Ground-state bootstrap of coupled anharmonic modes

On the whole of ℝ², with ħ = 1, H = ½(p_x² + p_y²) + V and
  V = 0.5x⁴ − 0.5y² + 0.5y⁴ + x²y + 0.5x³.
Bound the ground energy E₀ on both sides.

Bounds, including derived ones, are rounded outwards (lower ones down, upper ones up). Widths, growth factors and percentages come from the printed numbers, and keep two significant digits.

The partial derivatives of V are
  V_x = 2x³ + 1.5x² + 2xy
  V_y = 2y³ + x² − y
Stationarity, ⟨[H, O]⟩ = 0, gives
  O = xp_x: ⟨p_x²⟩ = 2⟨x⁴⟩ + 1.5⟨x³⟩ + 2⟨x²y⟩
  O = yp_y: ⟨p_y²⟩ = 2⟨y⁴⟩ + ⟨x²y⟩ − ⟨y²⟩
  O = p_x: 2⟨x³⟩ + 1.5⟨x²⟩ + 2⟨xy⟩ = 0
  O = p_y: 2⟨y³⟩ + ⟨x²⟩ − ⟨y⟩ = 0
So E₀ = ⟨ε⟩, with ε = 1.5x⁴ + 1.5y⁴ + 1.25x³ + 2.5x²y − y².

Every state has ⟨O†O⟩ ≥ 0, and the ground state also has ⟨O†[H, O]⟩ ≥ 0, as O cannot lower its energy. For O = ∂_x + W, with a polynomial W, these are ⟨P⟩ ≥ 0 and ⟨N⟩ ≥ 0, where
  P = xV_x + W² − W_x, N = ½V_xx − 2WV_x + 0.5|∇W|², and likewise in the other variables.

From below:
  O = ∂_x + 0.6 + 0.8x − 0.6y − 0.2x² + 0.2xy − 0.3y²: P₁ = 2.04x⁴ − 0.08x³y + 0.16x²y² − 0.12xy³ + 0.09y⁴ + 1.18x³ + 2.56x²y − 0.72xy² + 0.36y³ + 0.4x² − 0.72xy + 1.36x − 0.92y − 0.44
  O = ∂_y + 0.2 + 0.2x + 0.6y + 0.7x² − 0.7y²: P₂ = 0.49x⁴ − 0.98x²y² + 2.49y⁴ + 0.28x³ + 1.84x²y − 0.28xy² − 0.84y³ + 0.32x² + 0.24xy − 0.92y² + 0.08x + 1.64y − 0.56
  ε − 0.5P₁ − 0.5P₂ = 0.235x⁴ + 0.04x³y + 0.41x²y² + 0.06xy³ + 0.21y⁴ + 0.52x³ + 0.3x²y + 0.5xy² + 0.24y³ − 0.36x² + 0.24xy − 0.54y² − 0.72x − 0.36y + 0.5
This equals −0.04 + vᵀGv, where the positive pivots of G's Gaussian elimination show that it is a sum of squares:
  v = (y², xy, x², y, x, 1), G = [0.21, 0.03, 0.193, 0.12, 0.221, −0.316; 0.03, 0.024, 0.02, 0.029, 0.0279, −0.0277; 0.193, 0.02, 0.235, 0.1221, 0.26, −0.332; 0.12, 0.029, 0.1221, 0.092, 0.1477, −0.18; 0.221, 0.0279, 0.26, 0.1477, 0.304, −0.36; −0.316, −0.0277, −0.332, −0.18, −0.36, 0.54], pivots ≈ 0.21, 0.020, 0.055, 0.011, 0.010, 0.015
Hence E₀ ≥ −0.04.

From above:
  O = ∂_x + 2.2x − 0.2y: N₃ = −8.8x⁴ + 0.8x³y − 6.6x³ − 8.2x²y + 0.8xy² + 3x² + 1.5x + y + 2.44
  O = ∂_y − 0.2x + 2.2y: N₄ = 0.8xy³ − 8.8y⁴ + 0.4x³ − 4.4x²y − 0.4xy + 7.4y² + 1.94
  −ε − 0.2N₃ − 0.2N₄ + 0.2V_x + 0.1V_y = 0.26x⁴ − 0.16x³y − 0.16xy³ + 0.26y⁴ + 0.39x³ + 0.02x²y − 0.16xy² + 0.2y³ − 0.2x² + 0.48xy − 0.48y² − 0.3x − 0.3y − 0.876
This equals −1.47 + vᵀGv:
  v = (y², xy, x², y, x, 1), G = [0.26, −0.08, −0.042, 0.1, −0.028, −0.28; −0.08, 0.084, −0.08, −0.052, −0.041, 0.19; −0.042, −0.08, 0.26, 0.051, 0.195, −0.2; 0.1, −0.052, 0.051, 0.08, 0.05, −0.15; −0.028, −0.041, 0.195, 0.05, 0.2, −0.15; −0.28, 0.19, −0.2, −0.15, −0.15, 0.594], pivots ≈ 0.26, 0.059, 0.11, 0.023, 0.035, 0.023
Hence E₀ ≤ 1.47.

Give weight 1 to x and y and weight 2 to each momentum. Both conditions, for all O up to a total weight, and stationarity, for products of two such O, form a semidefinite program in the moments. Its least and greatest ⟨H⟩ bound E₀, and its duals are checked exactly. The width between the bounds is relative to the zero-point energy, E₀ − min V ≈ 2.09.

constraints | free moments | lower | upper | width | seconds
⟨V⟩ with position moments only | 14 | −1.5439 | none | — | 0.009
weight 2, without ⟨O†[H, O]⟩ ≥ 0 | 11 | 0.05 | none | — | 0.01
weight 2 (8 operators) | 17 | 0.05 | 1.29 | 0.59 | 0.03
weight 3 (16 operators) | 35 | 0.520 | 0.71 | 0.091 | 0.07
weight 4 (30 operators) | 52 | 0.54729 | 0.560 | 0.0061 | 0.3
weight 5 (50 operators) | 85 | 0.5475998 | 0.547656 | 2.7×10⁻⁵ | 2
weight 6 (80 operators) | 115 | 0.54760185 | 0.54760224 | 1.9×10⁻⁷ | 9

Trial states give E₀ ≤ 0.644 (Hartree product) and E₀ ≤ 0.54760189 (44 oscillator states a variable). The bootstrap's upper bound passes the first at weight 4.

With constraints left out at weight 5, each bound's distance from the opposite end of the best interval, [0.54760185, 0.54760189], grows by the factor in brackets:

restriction | lower | upper
momenta appear in no product | 0.531 (×7900) | 1.00 (×8400)
no product of two momenta | 0.54744 (×77) | 0.5505 (×54)
⟨O†[H, O]⟩ ≥ 0 only to weight 4, stationarity kept | 0.54729 (×150) | 0.560 (×230)
no O of weight 5 acts on x | 0.54748 (×58) | 0.5528 (×96)
no O of weight 5 acts on y | 0.54742 (×87) | 0.5524 (×89)

The same constraints bound other means. The further columns are uncertified.

mean of | certified at weight 5 | a loose optimum at weight 2, without ⟨O†[H, O]⟩ ≥ 0 | Hartree product state
x | [−0.70051, −0.70036] | −0.52 | −0.61
y | [−0.57420, −0.57408] | −0.28 | −0.57
x² | [0.98831, 0.98849] | 1.12 | 0.84
y² | [0.73701, 0.73711] | 0.99 | 0.67
xy | [0.54687, 0.54704] | 0.66 | 0.35
x⁴ | [2.08225, 2.08271] | 2.29 | 1.51
p_x² | [0.66171, 0.66181] | 0.47 | 0.61

The covariance of x and y is in [0.14463, 0.14498], so they are correlated. The variance of y is at least 0.407, so the dipole sum rule makes its polarizability at least 4 × 0.407² ≥ 0.662. A Gaussian with variances 0.41 and 0.34, centred at (−0.47, −0.45), gives E₀ ≤ 0.726, above the best upper bound by 8.5% of the zero-point energy.